Heat-bath dynamics of the Blume–Emery–Griffiths chain

Each site of an infinite chain has a spin +, 0 or −. A configuration's weight has a factor 4 for each bond ++ or −−, 2 for each spin 0 and 2 for each spin +. At rate 1 each site is redrawn given all the others. Bound the generator's gap Δ in equilibrium.

All bounds are rounded outwards (lower ones down, upper ones up). The percentage width comes from the printed bounds.

Minus the generator is H = Σhᵢ, with projectors hᵢ = 1 − (conditional average over site i). In each context, with a dot for that site, the odds of +:0:− are
32:2:1 in +·+
8:2:1 in +·0 0·+
4:1:2 in +·− −·+
2:2:1 in 0·0
1:1:2 in 0·− −·0
1:1:8 in −·−

Path coupling gives Δ ≥ κ if a one-site difference between two copies always heals faster, by κ, than it spreads. The difference heals at rate 1, and spreads at the total variation by which it shifts a neighbour's law. When the site beyond is +, 0, −, that is:
difference | either side | worst total
+/0 | 72/385, 18/55, 9/28 | 36/55
+/− | 12/35, 21/44, 18/35 | 36/35
0/− | 15/77, 3/10, 3/10 | 3/5
So κ = 1 − 36/35 = −1/35, which fails.

H² is H plus anticommutators, and only nearby ones can be negative. They obey {hᵢ,hⱼ} ≥ −c(hᵢ + hⱼ), with c the largest canonical correlation below 1 between the two sites, given the rest. The leading cases, one for each nonzero value:
context | joint weights | c²
+··+ | [[128,8,4], [8,2,1], [4,1,2]] | 0.08384
+··0 | [[32,8,4], [2,2,1], [1,1,2]] | 296450x² − 43281x + 648 = 0, x = 0.1291
+··− | [[32,8,16], [2,2,4], [1,1,8]] | 188650x² − 30429x + 324 = 0, x = 0.1498
0··0 | [[8,2,1], [2,2,1], [1,1,2]] | 12100x² − 2781x + 81 = 0, x = 0.1956
0··− | [[8,2,4], [2,2,4], [1,1,8]] | 15400x² − 3753x + 81 = 0, x = 0.2198
−··− | [[4,1,2], [1,1,2], [2,2,16]] | 19600x² − 5049x + 81 = 0, x = 0.2404
So c ≤ 0.491: H² ≥ (1 − 2c)H gives Δ ≥ 0.018.

The transfer matrix on +, 0, − is [[8,2,1], [2,2,1], [2,2,4]]. From x³ − 14x² + 48x − 36 = 0 its top eigenvalue is 9.215, with left vector (1, 0.3489, 0.2587) and right (1, 0.3489, 0.5173). Unrounded, these give P(++) = 0.691, P(+0) = 0.060, P(+−) = 0.045, P(0+) = 0.060, P(00) = 0.021, P(0−) = 0.016, P(−+) = 0.045, P(−0) = 0.016, P(−−) = 0.046.

Upper bounds. A test function Σₓe^(ikx)uₓ gives Δ ≤ f/S, its Dirichlet form over its variance, per site. Below, [w] is 1 where the string w occurs and 0 elsewhere. For u = spin at k = 0, f sums probability × rate × |change|² over one direction of each move that contributes: +(0→+)+ 0.037517 × 32/35 × 1; +(0→+)0 0.013090 × 8/11 × 1; +(0→+)− 0.0097040 × 4/7 × 1; +(−→+)+ 0.018759 × 32/35 × 4; +(−→+)0 0.0065448 × 8/11 × 4; +(−→+)− 0.019408 × 4/7 × 4; +(−→0)+ 0.018759 × 2/35 × 1; +(−→0)0 0.0065448 × 2/11 × 1; +(−→0)− 0.019408 × 1/7 × 1; 0(0→+)+ 0.013090 × 8/11 × 1; 0(0→+)0 0.0045669 × 2/5 × 1; 0(0→+)− 0.0033857 × 1/4 × 1; 0(−→+)+ 0.0065448 × 8/11 × 4; 0(−→+)0 0.0022834 × 2/5 × 4; 0(−→+)− 0.0067713 × 1/4 × 4; 0(−→0)+ 0.0065448 × 2/11 × 1; 0(−→0)0 0.0022834 × 2/5 × 1; 0(−→0)− 0.0067713 × 1/4 × 1; −(0→+)+ 0.0097040 × 4/7 × 1; −(0→+)0 0.0033857 × 1/4 × 1; −(0→+)− 0.0025100 × 1/10 × 1; −(−→+)+ 0.019408 × 4/7 × 4; −(−→+)0 0.0067713 × 1/4 × 4; −(−→+)− 0.020080 × 1/10 × 4; −(−→0)+ 0.019408 × 1/7 × 1; −(−→0)0 0.0067713 × 1/4 × 1; −(−→0)− 0.020080 × 1/10 × 1. S is the Fourier sum of the covariances at all distances, and both come from unrounded values. The best few distinct bounds from each length of string, with k the best multiple of π/2 or π/3 for each u:
u | mean | covariance at distance 0, 1, … | k | S | f | Δ ≤
spin | 0.690 | 0.427, 0.172, 0.0698 | 0 | 1.0067 | 0.30414 | 0.303
[+] | 0.796 | 0.162, 0.0571, 0.0222 | 0 | 0.35050 | 0.12336 | 0.352
[−] | 0.107 | 0.0952, 0.0349, 0.0137 | 0 | 0.2111 | 0.07046 | 0.334
[+] − [0] | 0.700 | 0.404, 0.103, 0.0347 | 0 | 0.723 | 0.343 | 0.475
[++] | 0.691 | 0.213, 0.122, 0.0430 | 0 | 0.600 | 0.268 | 0.447
[−−] | 0.0463 | 0.0441, 0.0179, 0.00658 | 0 | 0.102 | 0.0506 | 0.497
[+++] | 0.600 | 0.240, 0.161, 0.0921 | 0 | 0.853 | 0.451 | 0.529
[−−−] | 0.0201 | 0.0197, 0.00831, 0.00338 | 0 | 0.0472 | 0.0310 | 0.657
Optimizing u on 2, 3, 4, 5 sites (6, 18, 54, 162 parameters, 0.1 s) gives Δ ≤ 0.298, 0.293, 0.292, 0.291 at k = 0.

Lower bounds. Let εₘ be the least nonzero level of m consecutive terms with the worst fixed boundary. Terms more than 1 apart commute, so their products are ≥ 0, and ‖h‖ ≤ 1. Squaring the block and adding its translates, as Knabe did, then gives Δ ≥ (mεₘ − 1)/(m − 1). Gosset and Mozgunov's weights j(m + 1 − j) on the terms give (35/32)(ε₅ − 1/7) at m = 5. A semidefinite program also finds a γ for which H² − γH splits into positive m-term pieces and positive distant products, so Δ ≥ γ.
m | largest matrix | εₘ ≥ | that boundary | Knabe | Gosset–Mozgunov | unknowns in the program | γ | seconds
2 | 9 | 0.5096 | −…− | 0.0192 | 0.0192 | 27 | 0.166 | 0.04
3 | 27 | 0.3565 | −…− | 0.0347 | 0.0784 | 324 | 0.229 | 0.1
4 | 81 | 0.3019 | −…− | 0.0692 | 0.121 | 3159 | 0.267 | 9
5 | 243 | 0.2821 | −…− | 0.102 | 0.152 | – | not run | 0.3

So 0.267 ≤ Δ ≤ 0.291, a width of 8.2% of the upper bound.